A rational local energy for a quadratic-plus-sextic potential in five dimensions

(a) A particle in five dimensions has H = −∇² + V with V = r⁶/4 + 9r² (ħ²/2m = 1). E₀ is its lowest energy. Bound E₀ by Barta's inequality, with a polynomial factor in the positive function, and by a trial state.
(b) As in (a), with V = 9r⁶ + 9r².

Bounds are rounded outwards (lower ones down, upper ones up). Gaps and percentages come from the rounded numbers as printed.

(a) The ground state has no node, so work among radial states. Here ∇²ψ = ψ″ + 4ψ′/r, with weight r⁴.

If ψ > 0 and U = Hψ/ψ, the energy of any gψ is ∫ψ²(g′² + Ug²) with the same weight, so E₀ ≥ inf U.

Take ψ = φ = e^(−25r²/16). Then
  ψ′/φ = −25r/8
  ∇²ψ/φ = 625r²/64 − 125/8
  U = r⁶/4 − 49r²/64 + 125/8
  U − 151/10 = r⁶/4 − 49r²/64 + 21/40 = (r² − 1)²(r²/4 + 379/768) + (5/768)(r² − 11/5)² ≥ 0
so E₀ ≥ 151/10 = 15.1.

Take ψ = (1 + 9r²/40)φ with φ = e^(−7r²/4). Then
  ψ′/φ = −63r³/80 − 61r/20
  ∇²ψ/φ = 441r⁴/160 + 413r²/80 − 61/4
  U = (9r⁸/160 + r⁶/4 − 117r⁴/160 + 307r²/80 + 61/4)/(1 + 9r²/40)
  (9r² + 40)(U − 761/50) = 9r⁸/4 + 10r⁶ − 117r⁴/4 + 413r²/25 + 6/5 = (r² − 11/10)²(9r⁴/4 + 299r²/20 + 367/400) + 449r²/1000 + 3593/40000 ≥ 0
so E₀ ≥ 761/50 = 15.22.

Upper bound. The mean energy of any trial state is at least E₀. The state ψ = e^(−ar²/2) has ⟨rⁿ⁺²⟩/⟨rⁿ⟩ = (n + 5)/(2a), and kinetic energy 5a/2. So ⟨H⟩ = 5a/2 + 315/(32a³) + 45/(2a), which has a minimum near a = 3.19, and a = 13/4 gives E₀ ≤ 65/8 + 630/2197 + 90/13 < 15.3349.

A more flexible state does better. Take ψ = (1 − r²/6)φ with φ = e^(−11r²/8), so that ψ′/φ = 11r³/24 − 37r/12. Averaging over the normalized φ², ⟨rⁿ⁺²⟩/⟨rⁿ⟩ = 2(n + 5)/11, so ⟨r²⟩ = 10/11, ⟨r⁴⟩ = 140/121, ⟨r⁶⟩ = 2520/1331, ⟨r⁸⟩ = 5040/1331 and ⟨r¹⁰⟩ = 131040/14641. Then
  norm = ⟨r⁴/36 − r²/3 + 1⟩ = 35/1089 − 10/33 + 1 = 794/1089
  kinetic = ⟨121r⁶/576 − 407r⁴/144 + 1369r²/144⟩ = 35/88 − 1295/396 + 6845/792 = 2285/396
  potential = ⟨r¹⁰/144 − r⁸/12 + r⁶/2 − 3r⁴ + 9r²⟩ = 910/14641 − 420/1331 + 1260/1331 − 420/121 + 90/11 = 79120/14641
and E₀ ≤ (2285/396 + 79120/14641)/(794/1089) < 15.3259.

So 15.2200 ≤ E₀ ≤ 15.3259, a gap of 0.69% of the zero-point energy. Numerically (uncertified) E₀ ≈ 15.32485. On the same scale the lower bounds 15.1000 and 15.2200 miss it by 1.5% and 0.68%, and the upper bounds 15.3349 and 15.3259 by 0.066% and 0.0069%.

(b) Take ψ = φ = e^(−2r²). Then
  ψ′/φ = −4r
  ∇²ψ/φ = 16r² − 20
  U = 9r⁶ − 7r² + 20
  U − 88/5 = 9r⁶ − 7r² + 12/5 = 9r²(r² − 1/2)² + 9(r² − 37/72)² + 67/2880 ≥ 0
so E₀ ≥ 88/5 = 17.6.

Take ψ = (1 + r²)φ with φ = e^(−23r²/8). Then
  ψ′/φ = −23r³/4 − 15r/4
  ∇²ψ/φ = 529r⁴/16 − 299r²/16 − 75/4
  U = (9r⁸ + 9r⁶ − 385r⁴/16 + 443r²/16 + 75/4)/(1 + r²)
  (r² + 1)(U − 92/5) = 9r⁸ + 9r⁶ − 385r⁴/16 + 743r²/80 + 7/20 = (r² − 7/10)²(9r⁴ + 4115r²/196 + 5/7) + 593r⁶/980 + 577r⁴/2800 ≥ 0
so E₀ ≥ 92/5 = 18.4.

Take ψ = (1 + 17r²/10 + 9r⁴/5)φ with φ = e^(−15r²/4). Then
  ψ′/φ = −27r⁵/2 − 111r³/20 − 41r/10
  ∇²ψ/φ = 405r⁶/4 − 639r⁴/8 − 81r²/10 − 41/2
  U = (81r¹⁰/5 + 153r⁸/10 − 1521r⁶/20 + 3807r⁴/40 + 171r²/10 + 41/2)/(1 + 17r²/10 + 9r⁴/5)
  (18r⁴ + 17r² + 10)(U − 96/5) = 162r¹⁰ + 153r⁸ − 1521r⁶/2 + 12123r⁴/20 − 777r²/5 + 13 = (r² − 5/6)²[(r² − 1/5)²(162r² + 468) + 1683r⁴/125 + 234r²/125] + 792r⁸/125 + 36r⁶/125 ≥ 0
so E₀ ≥ 96/5 = 19.2.

Upper bound. The state ψ = e^(−ar²/2) has ⟨rⁿ⁺²⟩/⟨rⁿ⟩ = (n + 5)/(2a), and kinetic energy 5a/2. So ⟨H⟩ = 5a/2 + 2835/(8a³) + 45/(2a), which has a minimum near a = 5.06, and a = 5 gives E₀ ≤ 25/2 + 567/200 + 9/2 = 3967/200 = 19.835.

A more flexible state does better. Take ψ = (1 + 7r²/3)φ with φ = e^(−7r²/2), so that ψ′/φ = −49r³/3 − 7r/3. Averaging over the normalized φ², ⟨rⁿ⁺²⟩/⟨rⁿ⟩ = (n + 5)/14, so ⟨r²⟩ = 5/14, ⟨r⁴⟩ = 5/28, ⟨r⁶⟩ = 45/392, ⟨r⁸⟩ = 495/5488 and ⟨r¹⁰⟩ = 6435/76832. Then
  norm = ⟨49r⁴/9 + 14r²/3 + 1⟩ = 35/36 + 5/3 + 1 = 131/36
  kinetic = ⟨2401r⁶/9 + 686r⁴/9 + 49r²/9⟩ = 245/8 + 245/18 + 35/18 = 3325/72
  potential = ⟨49r¹⁰ + 42r⁸ + 58r⁶ + 42r⁴ + 9r²⟩ = 6435/1568 + 1485/392 + 1305/196 + 15/2 + 45/14 = 39615/1568
and E₀ ≤ (3325/72 + 39615/1568)/(131/36) < 19.634.

So 19.200 ≤ E₀ ≤ 19.634, a gap of 2.2% of the zero-point energy. Numerically (uncertified) E₀ ≈ 19.5847. On the same scale the lower bounds 17.600, 18.400 and 19.200 miss it by 10%, 6.0% and 2.0%, and the upper bounds 19.835 and 19.634 by 1.3% and 0.25%.